Magnetization steps of spins 1/2 on a decagonal prism

All 20 sites have spin s = 1/2. H = Σ J Sᵢ·Sⱼ over 30 bonds:
J = 1 on the path 1–2–…–10, the path 11–12–…–20, 1–10, 1–11, 2–12, 3–13, 4–14, 5–15, 6–16, 7–17, 8–18, 9–19, 10–20, 11–20
Bound the lowest energy E(S) of each total spin. With M the total Sᶻ, which M are provably the ground state's in H − hM?

Bounds on E(S) are rounded outwards (lower ones down, upper ones up). Gaps, steps and percentages come from the printed numbers.

The polarized state has E(10) = 30×0.25 = 7.5. A magnon Σ uᵢS⁻ᵢ lowers this by ε if εuᵢ = Σⱼ J sⱼ(uᵢ − uⱼ). Here Σⱼ J sⱼ is 1.5 on every site, which leads to ε(ε − 1)(ε − 2)(ε − 3)(ε² − (3/2)ε + 1/4)²(ε² − (5/2)ε + 5/4)²(ε² − (7/2)ε + 11/4)²(ε² − (9/2)ε + 19/4)² = 0. The largest ε is 3. Magnons are bosons whose hard cores and SᶻSᶻ repulsion (J > 0) only raise the energy, so E(10 − k) ≥ 7.5 − 3k, and ε is the saturation field. A mode with this ε has u = 1 on {1,3,5,7,9,12,14,16,18,20} and −1 on {2,4,6,8,10,11,13,15,17,19}.

For S = 3, split H − 2M into solvable pieces and their symmetry images, whose minima add up to a lower bound. S(A) sums the spins on the sites A, and a ⊗ b → c gives the sizes of two spins and of their sum. M′ is a piece's own M:
  0.5 S₁·S₂ − 0.5M′ is least at 1/2 ⊗ 1/2 → 0: 0.5×(−0.75) − 0.5×0 = −0.375 [20 images]
  0.5 S(1,12)·S(2,11) − 0.5M′ is least at 1 ⊗ 1 → 0: 0.5×(−2) − 0.5×0 = −1 [10 images]
Bonds in several pieces get their full J: 2×0.5 = 1 on 1–2, 1–11 (and bonds equivalent by symmetry). The pieces' fields total 4×0.5 = 2 on every site. The sum is −20×0.375 − 10×1 = −17.5, so at M = S, E(S) ≥ −17.5 + 2S.

A moment bound minimizes ⟨H⟩ requiring only ⟨O†O⟩ ≥ 0 for spin polynomials O of a given degree (at degree 3, scalars and vectors on connected sites), and that S² acts as S(S+1) in the moments used. From degree 2 it also uses two facts about a sector's lowest state: ⟨[H, Sᵢ·Sⱼ×Sₖ]⟩ = 0, and ⟨[O, [H, O]]⟩ ≥ 0 for O = Σ c Sᵢ·Sⱼ. At S = 3 the sizes are 11 (<0.1 s), 452 (1 s) and 992 (4 s) moments. Certified bounds on E(S), with the pieces retuned for each S:
S | multiplets | magnons ≥ | pieces ≥ | degree 1 ≥ | degree 2 ≥ | degree 3 ≥ | trial ≤
9 | 19 | 4.500 | 4.500 | −9.001 | 4.499 | 4.499 | 4.500
8 | 170 | 1.500 | 1.500 | −11.701 | 1.492 | 1.562 | 1.602
7 | 950 | −1.500 | −1.500 | −14.101 | −1.289 | −1.188 | −1.102
6 | 3705 | −4.500 | −4.500 | −16.201 | −3.825 | −3.663 | −3.544
5 | 10,659 | −7.500 | −7.500 | −18.001 | −6.038 | −5.837 | −5.691
4 | 23,256 | −10.500 | −9.500 | −19.501 | −7.882 | −7.699 | −7.531
3 | 38,760 | −13.500 | −11.500 | −20.701 | −9.384 | −9.229 | −9.046
2 | 48,450 | −16.500 | −12.500 | −21.601 | −10.536 | −10.407 | −10.222
1 | 41,990 | −19.500 | −12.500 | −22.201 | −11.307 | −11.213 | −11.049
0 | 16,796 | −22.500 | −12.500 | −22.501 | −11.654 | −11.596 | −11.577

Relative to the spectrum's width, about 7.5 + 11.577 = 19.077, the worst gaps to the trial energies are 57% for magnons (at S = 0), 13% for pieces (at S = 3), 71% for degree 1 (at S = 9), 1.8% for degree 2 (at S = 4) and 0.97% for degree 3 (at S = 2).

M = S is lowest wherever its trial energy − hS is below the lower bound − hS′ of every other spin S′. That proves these steps below saturation:
  M = 0 between h = 0 and −11.213 + 11.577 = 0.364
  M = 1 between h = −11.049 + 11.596 = 0.547 and −10.407 + 11.049 = 0.642
  M = 2 between h = −10.222 + 11.213 = 0.991 and −9.229 + 10.222 = 0.993
  M = 5 between h = −5.691 + 7.699 = 2.008 and −3.663 + 5.691 = 2.028
  M = 6 between h = −3.544 + 5.837 = 2.293 and −1.188 + 3.544 = 2.356
  M = 7 between h = −1.102 + 3.663 = 2.561 and 1.562 + 1.102 = 2.664
  M = 8 between h = 1.602 + 1.188 = 2.79 and 4.5 − 1.602 = 2.898
  M = 9 between h = 4.5 − 1.562 = 2.938 and 7.5 − 4.5 = 3
The widest of these, at M = 0, spans 12% of the saturation field. The table leaves M = 3 and 4 undecided. The graph is bipartite, so Lieb–Mattis gives S = 0 at h = 0 without any numerics.